Bound states of a network with four attractive vertices and two leads

The wires are AB, CD, CE, CF, DL, HI, IJ, IL, JM of length 1; BC, EG, FH, HK, HM of length 2. Half-infinite leads start at I and K. A continuous ψ has the energy ∫ψ′² + Σαψ(vertex)², with α = −1 at D and J; α = −1/2 at B and K; α = 0 at H and I; α = 1 at A and M; α = 2 at E, F, G and L; α = 3 at C. Count the levels λ = −κ² below the continuum, and bound them.

Bounds on λ and κ are rounded outwards (lower ones down, upper ones up), and for the supersolution κ coth κℓ is rounded down and κ/sinh κℓ up. Percentages and factors come from the printed bounds, and are rounded up.

For given vertex values, named after the vertices, the least energy is approached with ψ linear on the wires and nearly constant on the leads:

2A² + B² + 13C²/2 + D² + 7E²/2 + 7F²/2 + 5G²/2 + 5H²/2 + 3I² + J² + 4L² + 5M²/2 − 2AB − BC − 2CD − 2CE − 2CF − 2DL − EG − FH − 2HI − HK − HM − 2IJ − 2IL − 2JM
= 2(A − B/2)² + (1/2)(B − C)² + (5/2)(G − E/5)² + (17/5)(E − 5C/17)² + (97/17)(C − 17D/97 − 17F/97)² + (80/97)(D − 17F/80 − 97L/80)² + (263/80)(F − 40H/263 − 17L/263)² + (J − I − M)² + (1459/526)(L − 17H/1459 − 526I/1459)² + (2392/1459)(I − 369H/598 − 1459M/2392)² + (2129/2392)(M − 2672H/2129)² + (846/2129)(H − 2129K/1692)² − (2129/3384)K².

With one negative square, there is exactly one negative level.

Cutting every wire at its midpoint lowers all levels, and forcing ψ = 0 at a vertex's neighbours raises the lowest. Either way, each attractive vertex is left at the centre of a star, whose κ solves one equation.

vertex | cut star | pinned star
B | κ[tanh(κ/2) + tanh(κ)] = 1/2, κ ≤ 0.602 | unbound: Σ1/ℓ = 3/2 ≥ 1/2
D, J | κ[2 tanh(κ/2)] = 1, κ ≤ 1.044 | unbound: Σ1/ℓ = 2 ≥ 1
K | κ[1 + tanh(κ)] = 1/2, κ ≤ 0.37 | unbound: Σ1/ℓ = 1/2 ≥ 1/2

So λ₁ ≥ −1.09. No pinned star binds, though the network does.

For given vertex values, the least energy plus κ²∫ψ² is a quadratic form. Its matrix Q has the diagonal α + κ×(leads) + Σκ coth κℓ and the off-diagonals −κ/sinh κℓ. At κ = 0.2, (κ coth κℓ, κ/sinh κℓ) is (1.013, 0.994) for ℓ = 1; (0.526, 0.487) for ℓ = 2. Rounded down and applied to (3, 6, 6, 25, 2, 9, 1, 51, 51, 95, 110, 19, 47), Q gives

A: 2.013×3 − 0.994×6 = 0.075
B: 1.039×6 − 0.994×3 − 0.487×6 = 0.33
C: 6.565×6 − 0.487×6 − 0.994×(25 + 2 + 9) = 0.684
D: 1.026×25 − 0.994×(6 + 19) = 0.8
E: 3.539×2 − 0.994×6 − 0.487×1 = 0.627
F: 3.539×9 − 0.994×6 − 0.487×51 = 1.05
G: 2.526×1 − 0.487×2 = 1.552
H: 2.591×51 − 0.487×(9 + 110 + 47) − 0.994×51 = 0.605
I: 3.239×51 − 0.994×(51 + 95 + 19) = 1.179
J: 1.026×95 − 0.994×(51 + 47) = 0.058
K: 0.226×110 − 0.487×51 = 0.023
L: 4.026×19 − 0.994×(25 + 51) = 0.95
M: 2.539×47 − 0.487×51 − 0.994×95 = 0.066

Such a positive vector with no negative row (a supersolution) makes Q positive semidefinite, so λ₁ ≥ −0.04. In general Q has one negative pivot for each level below −κ². Take the pivots from A to M.

At κ = 0.194 they are 2.01, 0.547, 6.13, 0.864, 3.35, 3.34, 2.45, 2.52, 2.84, 0.677, 0.105, 2.21, 0.0065, and at 0.193 the negative one is M's −0.0070, so −0.03764 ≤ λ₁ ≤ −0.03724.

Against that upper bound, κ² of the deepest cut star overstates the binding energy by at most a factor of 30, and the supersolution, with κ set just above the numerical ground state's, overstates it by at most 7.5%.

With R the inverse of the zero-energy form's matrix, changing one α by −1/Rᵥᵥ makes that form singular, and a level passes through zero.

vertex | α | Rᵥᵥ | the count becomes
A | 1 | 1.0629 | 2 for α < about 0.0592
B | −1/2 | 2.252 | 2 for α < about −0.944
C | 3 | 0.2515 | 2 for α < about −0.976
D | −1 | 1.969 | 2 for α < about −1.51
E | 2 | 0.3159 | 2 for α < about −1.17
F | 2 | 652/2129 | 2 for α < −825/652 ≈ −1.27
G | 2 | 0.41264 | 2 for α < about −0.423
H | 0 | 0 | 1 for every α
I | 0 | 1.028 | 2 for α < about −0.973
J | −1 | 4.522 | 2 for α < about −1.22
K | −1/2 | −1.589 | 0 for α ≥ about 0.129
L | 2 | 0.49413 | 2 for α < about −0.0238
M | 1 | 1.124 | 2 for α < about 0.110